Forces and potentials from energy bounds for ¹A′ and ³A′ in He₂H³⁺ (triangle with sides R and 3R/2 at 120°, R = 1.25 bohr)

Two electrons move in the continuum around fixed nuclei: H is a distance R from He(1) and He(2) is 3R/2 from it, at an angle of 120°, where R = 1.25. In atomic units Ĥ = h₁ + h₂ + 1/r₁₂, with h = −∇²/2 − 1/r_H − 2/r_He(1) − 2/r_He(2). Energies omit the nuclear repulsion, 2/1.25 + 4/1.875 + 2/2.7243 ≈ 4.467. The point group is Cs, with H at (1.52, 0, 0), He(1) at (0.39, −0.53, 0) and He(2) at (−1.15, 0.53, 0). In each of the sectors ¹A′ (totally symmetric) and ³A′, the levels are E₀ ≤ E₁ ≤ …, with each multiplet counted once. What does an enclosure of E₀ prove about the exact state?

Bounds are rounded outwards (lower ones and ρ down, upper ones up), and the factor 2λ + 2c − s is rounded up. Relative widths come from the printed numbers.

Certified lower bounds on the levels of h include −3.949 (1a′), −3.335 (2a′), −2.191 (3a′) and −1.779 (4a′). Their sums bound the levels of Ĥ, as the repulsion is positive. Bazley's projection, 1/r₁₂ ≥ (Q r₁₂ Q)⁻¹ with Q spanned by the pairs of 43 orbitals, restores part of it:

sector | some low configurations without repulsion | Bazley's E₀ ≥ | Bazley's E₁ ≥
¹A′ | (1a′)² −7.898, 1a′ 2a′ −7.284, (2a′)² −6.670 | −7.030 | −6.413
³A′ | 1a′ 2a′ −7.284, 1a′ 3a′ −6.140, 1a′ 4a′ −5.728 | −6.761 | −5.573

A normalized ψ of K correlated Gaussians has λ = ⟨Ĥ⟩ and r = (Ĥ − λ)ψ. Even with half its kinetic energy, h is certified to stay above −6.3. So with T the electrons' kinetic energy and any s > 0, Ĥ + c ≥ (T + s)/2 for c = 12.6 + s/2. Given ρ ≤ E₁ and μ ≥ ⟨r|(Ĥ + c)⁻¹|r⟩, the weighted Temple inequality bounds λ − E₀ by ε = μ(ρ + c)/(ρ − λ). Where Bazley's bound on E₀ is closer, ε is the distance to that. The part χ of ψ orthogonal to the exact state lies above ρ and has ⟨χ|Ĥ − E₀|χ⟩ ≤ ε, so ‖χ‖² ≤ b = ε/(ρ − λ) and ⟨χ|T|χ⟩ ≤ τ = 2ε + (2λ + 2c − s)b. By hydrogen's inequality ⟨χ|1/r|χ⟩ ≤ ‖χ‖‖∇χ‖, its 1/r₁₂ is at most √(bτ), and its Σ1/r over both electrons twice that. For an operator A ≥ 0, √⟨A⟩ obeys the triangle inequality, so the exact mean lies between the two values (√⟨ψ|A|ψ⟩ ± √⟨χ|A|χ⟩)², once the larger is divided by 1 − b. Each step is rounded outwards, with μ covering the rounding of λ, and each ± has one more unit in its last digit for the rounding of the root before it.

¹A′ has ρ = −6.413, s = 2 and c = 13.6. Some smaller bases give:

K | λ | μ | ε | b | τ | √(T in ψ) ± √τ | exact T
32 | −6.9938 | 0.00683 | 0.0362 | 0.0624 | 0.773 | 1.856 ± 0.881 | [0.9, 8.0]
64 | −6.9960 | 0.00101 | 0.0125 | 0.0215 | 0.267 | 1.857 ± 0.518 | [1.7, 5.8]
128 | −6.99639 | 0.000103 | 0.00127 | 0.00218 | 0.0270 | 1.857 ± 0.166 | [2.8, 4.2]

At K = 256 (26 s), λ = −6.996431 and μ = 1.15×10⁻⁵. Rounding up, ε = 0.000142, b = 0.000142/0.583431 = 0.000244, τ = 2·0.000142 + 11.21·0.000244 = 0.00302 and √(bτ) = 0.000859.

A | mean in ψ | its root ± √(bound in χ) | exact mean | relative width
T | 3.44860 | 1.8570 ± 0.0551 | [3.24, 3.66] | 12%
1/r₁₂ | 0.71580 | 0.8460 ± 0.0295 | [0.66, 0.77] | 15%
Σ1/r_H | 1.36486 | 1.1683 ± 0.0416 | [1.26, 1.47] | 15%
Σ1/r_He(1) | 2.79038 | 1.6704 ± 0.0416 | [2.65, 2.94] | 10%
Σ1/r_He(2) | 2.10760 | 1.4518 ± 0.0416 | [1.98, 2.24] | 12%

³A′ has ρ = −5.573, s = 2 and c = 13.6. Some smaller bases give:

K | λ | μ | ε | b | τ | √(T in ψ) ± √τ | exact T
32 | −6.7451 | 0.00281 | 0.0159 | 0.0136 | 0.192 | 2.063 ± 0.440 | [2.6, 6.4]
64 | −6.74625 | 0.000371 | 0.00254 | 0.00217 | 0.0305 | 2.062 ± 0.176 | [3.5, 5.1]
128 | −6.746387 | 4.40×10⁻⁵ | 0.000301 | 0.000257 | 0.00362 | 2.0625 ± 0.0603 | [4.00, 4.51]

At K = 256 (24 s), λ = −6.7464009 and μ = 5.29×10⁻⁶. Rounding up, ε = 0.0000362, b = 0.0000362/1.1734009 = 3.09×10⁻⁵, τ = 2·0.0000362 + 11.71·3.09×10⁻⁵ = 0.000435 and √(bτ) = 0.000116.

A | mean in ψ | its root ± √(bound in χ) | exact mean | relative width
T | 4.25372 | 2.0625 ± 0.0210 | [4.16, 4.35] | 4.5%
1/r₁₂ | 0.51452 | 0.7173 ± 0.0109 | [0.499, 0.531] | 6.2%
Σ1/r_H | 1.28640 | 1.1342 ± 0.0154 | [1.251, 1.322] | 5.5%
Σ1/r_He(1) | 2.56069 | 1.6002 ± 0.0154 | [2.511, 2.611] | 3.9%
Σ1/r_He(2) | 2.55343 | 1.5979 ± 0.0154 | [2.504, 2.603] | 3.9%

The total energy E is E₀ ∈ [λ − ε, λ] plus the centres' own [4.4674, 4.4675]. The virial theorem gives the force on a uniform stretch, −R dE/dR = E + ⟨T⟩:

state | E | E + ⟨T⟩ | dE/dR | the frame tends to
¹A′ | [−2.5292, −2.5289] | [0.7108, 1.1311] | [−0.91, −0.56] | expand
³A′ | [−2.2791, −2.2789] | [1.8809, 2.0711] | [−1.66, −1.50] | expand

The exact means are ordered (with overlapping ones in braces) as follows.
T: ¹A′ < ³A′
1/r₁₂: ³A′ < ¹A′
Σ1/r_H: {³A′, ¹A′}
Σ1/r_He(1): ³A′ < ¹A′
Σ1/r_He(2): ¹A′ < ³A′